Barta bounds for the 4fφ level of MgH¹²⁺ at R = 0.5

An electron in ℝ³ has H = −½Δ − 12/r_A − 1/r_B in atomic units, with A and B fixed 0.5 apart. With ξ = (r_A+r_B)/0.5 and η = (r_B−r_A)/0.5, 4fφ is ρ³e^(3iφ)f(ξ)g(η), in cylindrical ρ and φ, where f has no node and g has no node. We enclose its energy E without any integral.

Bounds are rounded outwards (lower ones down, upper ones up). Gaps come from the printed bounds.

The atomic ψ = ρ³e^(3iφ)exp(−3r_A) has Hψ/ψ = −9/2 − 1/r_B, which has no floor. With both cusps, ρ³e^(3iφ)exp(−3r_A − (1/4)r_B) has Hψ/ψ = −145/32 − (3/4)cos θ, where AB subtends θ at the electron, so −169/32 ≤ E ≤ −121/32.

For E = −8p², 2r_Ar_B(H−E) acts on fg as the sum of
X = −(ξ²−1)∂² − 8ξ∂ + p²(ξ²−1) − 6.5ξ and Y = −(1−η²)∂² + 8η∂ + p²(1−η²) − 5.5η.
X's lowest eigenvalue α and Y's lowest β grow with p and cancel at 4fφ, so α + β ≥ 0 at some p proves E ≥ −8p². By Barta's inequality they lie within the ranges of Xf/f and Yg/g for positive trial functions.

From below, take p = 0.815, t = (ξ−1)/(ξ+1) in [0,1), and f = (ξ+1)^(−0.01) e^(−0.815ξ). Then Xf/f has the term (1.63×3.99 − 6.5)ξ ≥ 0.0037, and the rest is 0.0563 + 0.0299t, which runs from 0.0563 at t = 0 to 0.0862 at 1. Adding the ξ term's 0.0037, α ≥ 0.060.
Put g = exp(∫v dη) with v = 0.69. Then Yg/g = 0.6642 − 5.5η − 0.6642η² − (1−η²)(0.4761) + 8η(0.69)
= 0.1881 + 0.02η − 0.1881η²,
whose turning and end values are −0.0200 at η = −1, 0.1887 at 0.05 and 0.0200 at 1. So β ≥ −0.020, α + β ≥ 0.04, and E ≥ −8(0.815)² ≥ −5.314. Here and below, coefficients are shown rounded, but each step and value uses the exact ones.

From above, take p = 0.805, and f = (ξ+1)^(0.03) e^(−0.805ξ). Then Xf/f has the term (1.61×4.03 − 6.5)ξ ≤ −0.0117, and the rest is −0.1683 − 0.0909t, which runs from −0.1683 at t = 0 to −0.2592 at 1. Adding the ξ term's −0.0117, α ≤ −0.180.
Put g = exp(∫v dη) with v = 0.7. Then Yg/g = 0.6480 − 5.5η − 0.6480η² − (1−η²)(0.49) + 8η(0.7)
= 0.1580 + 0.1η − 0.1580η²,
whose turning and end values are −0.1000 at η = −1, 0.1738 at 0.32 and 0.1000 at 1. So β ≤ 0.174, α + β ≤ −0.006, and E ≤ −8(0.805)² ≤ −5.184.

At p = 0.815, β's floor −0.020 becomes −5.50 without the coefficient 0.69.

Tuning p and the polynomials in the two exponents, of the listed degrees in t and η, gives these bounds on E. It starts from a fit to the finite-difference results below. The slack is how far the floors lie under α and β at the true p.
degrees | lower | upper | gap/(−E) | slack under α, β | time
0, 0 | −8.82 | −3.32 | 105% | 0.02, 6 | 6 ms
0, 1 | −5.282 | −5.200 | 1.6% | 0.02, 0.2 | 50 ms
1, 2 | −5.2272 | −5.2239 | 0.063% | 0.0002, 0.003 | 0.1 s
1, 3 | −5.2263 | −5.2246 | 0.033% | 0.0002, 0.0003 | 0.1 s
2, 4 | −5.226078 | −5.226066 | 0.00023% | 1×10⁻⁵, 5×10⁻⁶ | 0.1 s

Finite differences, uncertified, give E ≈ −5.22607 and α = −β ≈ −0.1575.